Is Seidl's plan optimal for five electrons with a softened Coulomb repulsion?

On a continuous line, the unit cells from x = 0 to 10 have constant densities ρ = A 0.2, B 0.35, C 0.55, D 0.65, E 0.75, F 0.75, G 0.65, H 0.55, J 0.35, K 0.2. Pairs at distance d repel with w = 1/√(d² + 2.25). V is the least mean repulsion of any plan, a joint distribution of the 5 positions with density ρ.

Bounds on V are rounded outwards (lower ones down, upper ones up), and percentages come from the printed numbers. Numbers after “at least” are rounded down, and those after “within” up, as is the constant κ.

With ∫xρ = 25 and ∫x²ρ ≈ 152.267, the mean d² of a pair is at most (1/2)(152.267 − 625/5) ≈ 13.63, which would need a fixed centre of mass. As w is falling and convex in d², V ≥ 2.509.

The running totals of ρ are 0.2, 0.55, 1.1, 1.75, 2.5, 3.25, 3.9, 4.45, 4.8, 5. Seidl's plan puts particles where they reach t, t + 1, t + 2, t + 3 and t + 4, for t uniform in (0, 1), moving linearly through
t | positions | repulsion, at the unrounded positions
0 | 0, 2.82, 4.33, 5.67, 7.18 | 3.113
0.1 | 0.5, 3, 4.47, 5.8, 7.36 | 3.177
0.2 | 1, 3.15, 4.6, 5.93, 7.55 | 3.247
0.25 | 1.14, 3.23, 4.67, 6, 7.64 | 3.260
0.45 | 1.71, 3.54, 4.93, 6.31, 8 | 3.312
0.5 | 1.86, 3.62, 5, 6.38, 8.14 | 3.311
0.55 | 2, 3.69, 5.07, 6.46, 8.29 | 3.312
0.75 | 2.36, 4, 5.33, 6.77, 8.86 | 3.260
0.8 | 2.45, 4.07, 5.4, 6.85, 9 | 3.247
0.9 | 2.64, 4.2, 5.53, 7, 9.5 | 3.177
1 | 2.82, 4.33, 5.67, 7.18, 10 | 3.113
Integrating over t gives V ≤ 3.2416. The plan would be optimal if w were convex in d, but w is concave below d ≈ 1.06. The tangent at d = 1.91 stays under w down to 0, and using it on that stretch makes w convex and gives V ≥ 3.2232. The two differ because neighbours come within 1.34.

A plan on cell centres becomes a continuous one, with the same distances, when all particles slide together across their cells. This one gives V ≤ 3.303:
probability | cells | d | repulsion, rounded
0.1 | ACEFH | 2, 4, 5, 7, 2, 3, 5, 1, 3, 2 | 3.108
0.1 | ADEFH | 3, 4, 5, 7, 1, 2, 4, 1, 3, 2 | 3.305
0.2 | BDEGH | 2, 3, 5, 6, 1, 3, 4, 2, 3, 1 | 3.391
0.05 | BDEGJ | 2, 3, 5, 7, 1, 3, 5, 2, 4, 2 | 3.108
0.05 | BDFFH | 2, 4, 4, 6, 2, 2, 4, 0, 2, 2 | 3.531
0.05 | BDFGJ | 2, 4, 5, 7, 2, 3, 5, 1, 3, 2 | 3.108
0.2 | CDFGJ | 1, 3, 4, 6, 2, 3, 5, 1, 3, 2 | 3.391
0.05 | CEEGJ | 2, 2, 4, 6, 0, 2, 4, 2, 4, 2 | 3.531
0.1 | CEFGK | 2, 3, 4, 7, 1, 2, 5, 1, 4, 3 | 3.305
0.1 | CEFHK | 2, 3, 5, 7, 1, 3, 5, 2, 4, 2 | 3.108

For a lower bound, take any plan and round each coordinate up or down at random, independently and without bias, to a mesh of spacing h. That adds a variance of h²/6 on average, so if w″ ≤ κ the repulsion rises by at most κh²/6 for each pair, or 5κh²/3 in all. Here w″ peaks at d² = 3.375, and κ = 0.06 suffices. Whatever the plan, each cell's weight goes equally to its ends, giving node occupations m. So for any potential u on the nodes, the rounded plan costs at least the mesh bound, Σmu + min(repulsion − Σu), minimized over all their configurations. For h = 1, with an optimal u rounded:
x = 0, 1, 2, 3, 4, 5, 6, 7, 8, 9, 10: m = 0.1, 0.275, 0.45, 0.6, 0.7, 0.75, 0.7, 0.6, 0.45, 0.275, 0.1; u = 0, 0.218, 0.501, 0.809, 0.953, 0.991, 0.967, 0.809, 0.488, 0.218, 0
Rounded down, Σmu is 3.623 and the minimum is −0.3652, with particles at 1, 3, 5, 6 and 8.

Finer meshes, with upper bounds from sliding plans across cells of side h (the best of which stands for V in gap/V), give
h | nodes | mesh bound | 5κh²/3, rounded up | V ≥ | V ≤ | gap/V | time
1 | 11 | 3.257 | 0.100 | 3.157 | 3.303 | 4.5% | 0.01 s
1/2 | 21 | 3.243 | 0.025 | 3.218 | 3.257 | 1.2% | 0.06 s
1/4 | 41 | 3.2424 | 0.0063 | 3.2361 | 3.2456 | 0.29% | 1 s

The best of these bounds are 3.2361 ≤ V ≤ 3.2416, so Seidl's plan is within 0.17%, but not proved optimal. Changing the range in w = 1/√(d² + s), and taking the better of the mesh h = 1/4 and the bounds from Seidl's plan:
s | V ≥ | V ≤ | Seidl's plan | which is
0.25 | 3.9385 | 3.9386 | 3.9386 | optimal, as the tangent at d = 0.64 leaves w unchanged at all its distances
1 | 3.6104 | 3.6105 | 3.6105 | optimal, as the tangent at d = 1.28 leaves w unchanged at all its distances
6.25 | 2.6033 | 2.6062 | 2.6098 | too high by at least 0.13%
20.25 | 1.8064 | 1.8074 | 1.8151 | too high by at least 0.42%